Two strictly correlated dipoles in a row of two Gaussian dots

On a continuous line, the density ρ is a sum of normalized peaks, with weights 1 for exp(−0.25x²) and 1 for exp(−0.5(x − 3)²). Pairs at distance d repel with w = 1/d³. V is the least mean repulsion of any plan, a joint distribution of the two positions with density ρ.

Bounds on the repulsion are rounded outwards (lower ones down, upper ones up). Gaps come from the printed numbers.

Let N(x) be the mean number to the left of x. For falling, convex w, Seidl's plan is optimal (Colombo, De Pascale and Di Marino): draw t uniformly from (0, 1), and put the dipoles where N(x) = t and t + 1. It keeps the count in every interval as steady as whole numbers allow. Here the dipoles' territories meet at x = 1.76.

To bound its energy, cut t into K equal slices. Since w is convex, a pair's mean repulsion in a slice is at least w at its mean distance (Jensen), and at most the chord of w there, drawn across all distances that the positions' ranges allow (w at the least, if they are unbounded). For K = 5, with the chords from unrounded positions:
t | ranges of the positions | mean positions | repulsion ≥ | ≤
0 to 0.2 | −∞ to −1.19, 1.76 to 2.33 | −1.98, 2.05 | 0.0152 | 0.0391
0.2 to 0.4 | −1.19 to −0.36, 2.33 to 2.81 | −0.753, 2.570 | 0.0272 | 0.0342
0.4 to 0.6 | −0.36 to 0.34, 2.81 to 3.28 | −0.006, 3.041 | 0.0353 | 0.0441
0.6 to 0.8 | 0.34 to 1.06, 3.28 to 3.85 | 0.7001, 3.5500 | 0.0432 | 0.0582
0.8 to 1 | 1.06 to 1.76, 3.85 to ∞ | 1.42, 4.41 | 0.0374 | 0.1087

Averaging over the slices, with the last upper bound standing for V in gap/V:
K | V ≥ | V ≤ | gap/V | time
1 | 0.0291 | no bound | – | <0.01 s
2 | 0.0308 | 0.3286 | 921% | <0.01 s
5 | 0.03166 | 0.05686 | 78% | 0.01 s
20 | 0.03222 | 0.03394 | 5.3% | 0.04 s
100 | 0.032313 | 0.032422 | 0.34% | 0.2 s
500 | 0.0323213 | 0.0323305 | 0.028% | 0.8 s

The dual certificate is the Kantorovich potential u, whose slope at x is the leftward force from the other dipole when one is at x. With u(−∞) = 0, uncertified and from unrounded positions:
x | ρ | N(x) | the other | u′ | u
−3 | 0.030 | 0.017 | 1.8 | 0.0056 | 0.0092
−2.5 | 0.059 | 0.039 | 1.9 | 0.0082 | 0.0126
−2 | 0.10 | 0.079 | 2.0 | 0.0118 | 0.0175
−1.5 | 0.16 | 0.144 | 2.2 | 0.0164 | 0.0245
−1 | 0.22 | 0.240 | 2.4 | 0.0218 | 0.0340
−0.5 | 0.27 | 0.362 | 2.7 | 0.0279 | 0.0464
0 | 0.29 | 0.501 | 3.0 | 0.0350 | 0.0621
0.5 | 0.28 | 0.644 | 3.4 | 0.0429 | 0.0816
1 | 0.27 | 0.783 | 3.8 | 0.0492 | 0.1048
1.5 | 0.29 | 0.922 | 4.4 | 0.0409 | 0.1285
2 | 0.35 | 1.080 | −2.0 | −0.0119 | 0.1342
2.5 | 0.41 | 1.270 | −0.9 | −0.0233 | 0.1252
3 | 0.43 | 1.483 | −0.1 | −0.0340 | 0.1109
3.5 | 0.37 | 1.685 | 0.6 | −0.0451 | 0.0911
4 | 0.25 | 1.839 | 1.2 | −0.0491 | 0.0670
4.5 | 0.13 | 1.932 | 1.5 | −0.0388 | 0.0445
5 | 0.055 | 1.977 | 1.7 | −0.0248 | 0.0287

Moving the peaks, with their shapes fixed (K = 200):
centres | V ≥ | V ≤
0, 1.5 | 0.100625 | 0.100707
0, 2.25 | 0.058402 | 0.058457
0, 4.5 | 0.011083 | 0.011102
0, 6 | 0.004738 | 0.004751